A Schur complement for hard-core bosons on a graph of five sites and six bonds

The bonds ⟨ij⟩ are 1–2, 1–3, 2–3, 2–4, 3–4, 4–5. N bosons, at most one to a site, have H = Σ [V nᵢnⱼ − t(bᵢ†bⱼ + bⱼ†bᵢ)]. Enclose the lowest eigenvalue E₀ for
  (a) N = 3; t = 2 on 1–2, 1–3, 4–5 and 3 elsewhere; V = 4 on 1–2, 1–3 and 3 elsewhere
  (b) N = 3; t = 3; V = 8
  (c) N = 3; t = 1; V = 8 on 2–4, 3–4 and 6 elsewhere

Bounds, including intermediate ones, are rounded outwards (lower ones down, upper ones up). Percentages come from the rounded numbers as printed.

(a) No off-diagonal element is positive, so by Perron–Frobenius some ground state is nonnegative and has every symmetry. Up to the site permutation (2 3), the amplitudes (with their weights) are ψ₁ on 11100 (1), ψ₂ on 11010 (2), ψ₃ on 11001 (2), ψ₄ on 10011 (1), ψ₅ on 01110 (1), ψ₆ on 01101 (1), ψ₇ on 01011 (2). The weight w counts the configurations that share an amplitude. H is symmetric for the squared norm Σ wψ², and ⟨H⟩ = Σ wψ(Hψ)/Σ wψ². On the amplitudes, H acts as
  (Hψ)₁ = 11ψ₁ − 6ψ₂
  (Hψ)₂ = −3ψ₁ + 4ψ₂ − 2ψ₃ − 2ψ₅
  (Hψ)₃ = −2ψ₂ + ψ₃ − 3ψ₄ − 2ψ₆
  (Hψ)₄ = −6ψ₃ + 3ψ₄ − 4ψ₇
  (Hψ)₅ = −4ψ₂ + 9ψ₅ − 2ψ₆
  (Hψ)₆ = −4ψ₃ − 2ψ₅ + 3ψ₆ − 6ψ₇
  (Hψ)₇ = −2ψ₄ − 3ψ₆ + 3ψ₇

Single out ψ₃, which has the lowest diagonal entry. Call its index a, and write Hₐₖ for the coefficient of ψₖ in (Hψ)ₐ. The block Q of the other amplitudes has no positive off-diagonal element. So for any positive vector u, it exceeds the diagonal matrix of the ratios dₖ = (Qu)ₖ/uₖ by a sum of squares. Eliminating those amplitudes then proves H ≥ E, if E is below every dₖ and Σₖ HₐₖHₖₐ/(dₖ − E) ≤ Hₐₐ − E. With u = (1, …, 1) the ratios are 5, −1, −1, 3, −5, −2, and E = −7.01 passes:
  4/(−1 + 7.01) + 18/(−1 + 7.01) + 8/(−5 + 7.01) ≤ 7.6407 ≤ 1 + 7.01 = 8.01.

With u = (2, 4, 12, 3, 12, 8) the ratios are −1, 1, 1/3, −13/3, −3/2, −9/2, and E = −5.14 passes:
  4/(1 + 5.14) + 18/(1/3 + 5.14) + 8/(−3/2 + 5.14) ≤ 6.1380 ≤ 1 + 5.14 = 6.14.

For an upper bound, ψ = (1, 3, 9, 10, 2, 9, 6) has Hψ = (−7, −13, −45, −48, −12, −49, −29) and ⟨H⟩ = (−7 − 78 − 810 − 480 − 24 − 441 − 348)/(1 + 18 + 162 + 100 + 4 + 81 + 72) = −1094/219 ≤ −4.9954. Second-order perturbation theory, Hₐₐ − Σₖ HₐₖHₖₐ/(Hₖₖ − Hₐₐ), gives 1 − 4/3 − 9 − 4 ≈ −13.333, provably too low.

Hence −5.14 ≤ E₀ ≤ −4.9954, a gap of 1.8% of the trial energy's depth below the best unsymmetrized configuration (at 3). Numerically (uncertified) E₀ ≈ −5.0041, so the lower bound has 94% of the slack.

(b) Now
  (Hψ)₁ = 24ψ₁ − 6ψ₂
  (Hψ)₂ = −3ψ₁ + 13ψ₂ − 3ψ₃ − 3ψ₅
  (Hψ)₃ = −3ψ₂ + 5ψ₃ − 3ψ₄ − 3ψ₆
  (Hψ)₄ = −6ψ₃ + 8ψ₄ − 6ψ₇
  (Hψ)₅ = −6ψ₂ + 24ψ₅ − 3ψ₆
  (Hψ)₆ = −6ψ₃ − 3ψ₅ + 8ψ₆ − 6ψ₇
  (Hψ)₇ = −3ψ₄ − 3ψ₆ + 13ψ₇

Single out ψ₃. With u = (1, …, 1) the ratios are 18, 7, 2, 15, −1, 7, and E = −4.31 passes:
  9/(7 + 4.31) + 18/(2 + 4.31) + 18/(−1 + 4.31) ≤ 9.0865 ≤ 5 + 4.31 = 9.31.

With u = (1, 3, 9, 2, 10, 4) the ratios are 6, 10, 16/3, 0, 5, −5/4, and E = −1.34 passes:
  9/(10 + 1.34) + 18/(16/3 + 1.34) + 18/(5 + 1.34) ≤ 6.3301 ≤ 5 + 1.34 = 6.34.

For an upper bound, ψ = (1, 3, 12, 11, 2, 12, 5) has Hψ = (6, −6, −18, −14, −6, −12, −4) and ⟨H⟩ = (6 − 36 − 432 − 154 − 12 − 144 − 40)/(1 + 18 + 288 + 121 + 4 + 144 + 50) = −406/313 ≤ −1.2971. Second-order perturbation theory gives 5 − 9/8 − 6 − 6 = −8.125, provably too low.

Hence −1.34 ≤ E₀ ≤ −1.2971, a gap of 0.46% of the trial energy's depth below the best unsymmetrized configuration (at 8). Numerically E₀ ≈ −1.3080, so the lower bound has 75% of the slack.

(c) Now
  (Hψ)₁ = 18ψ₁ − 2ψ₂
  (Hψ)₂ = −ψ₁ + 13ψ₂ − ψ₃ − ψ₅
  (Hψ)₃ = −ψ₂ + 5ψ₃ − ψ₄ − ψ₆
  (Hψ)₄ = −2ψ₃ + 6ψ₄ − 2ψ₇
  (Hψ)₅ = −2ψ₂ + 22ψ₅ − ψ₆
  (Hψ)₆ = −2ψ₃ − ψ₅ + 6ψ₆ − 2ψ₇
  (Hψ)₇ = −ψ₄ − ψ₆ + 13ψ₇

Single out ψ₃. With u = (1, 2, 9, 1, 10, 2) the ratios are 14, 12, 50/9, 8, 11/2, 7/2, and E = 3.18 passes:
  1/(12 − 3.18) + 2/(50/9 − 3.18) + 2/(11/2 − 3.18) ≤ 1.8174 ≤ 5 − 3.18 = 1.82.

With u = (1, 4, 29, 2, 29, 6) the ratios are 10, 49/4, 162/29, 7/2, 160/29, 10/3, and E = 3.19 passes:
  1/(49/4 − 3.19) + 2/(162/29 − 3.19) + 2/(160/29 − 3.19) ≤ 1.8045 ≤ 5 − 3.19 = 1.81.

For an upper bound, ψ = (0, 2, 16, 14, 1, 14, 3) has Hψ = (−4, 9, 50, 46, 4, 45, 11) and ⟨H⟩ = (36 + 1600 + 644 + 4 + 630 + 66)/(8 + 512 + 196 + 1 + 196 + 18) = 2980/931 ≤ 3.2009. Second-order perturbation theory gives 5 − 1/8 − 2 − 2 = 0.875, provably too low.

Hence 3.19 ≤ E₀ ≤ 3.2009, a gap of 0.39% of the trial energy's depth below the best unsymmetrized configuration (at 6). Numerically E₀ ≈ 3.1968, so the lower bound has 62% of the slack.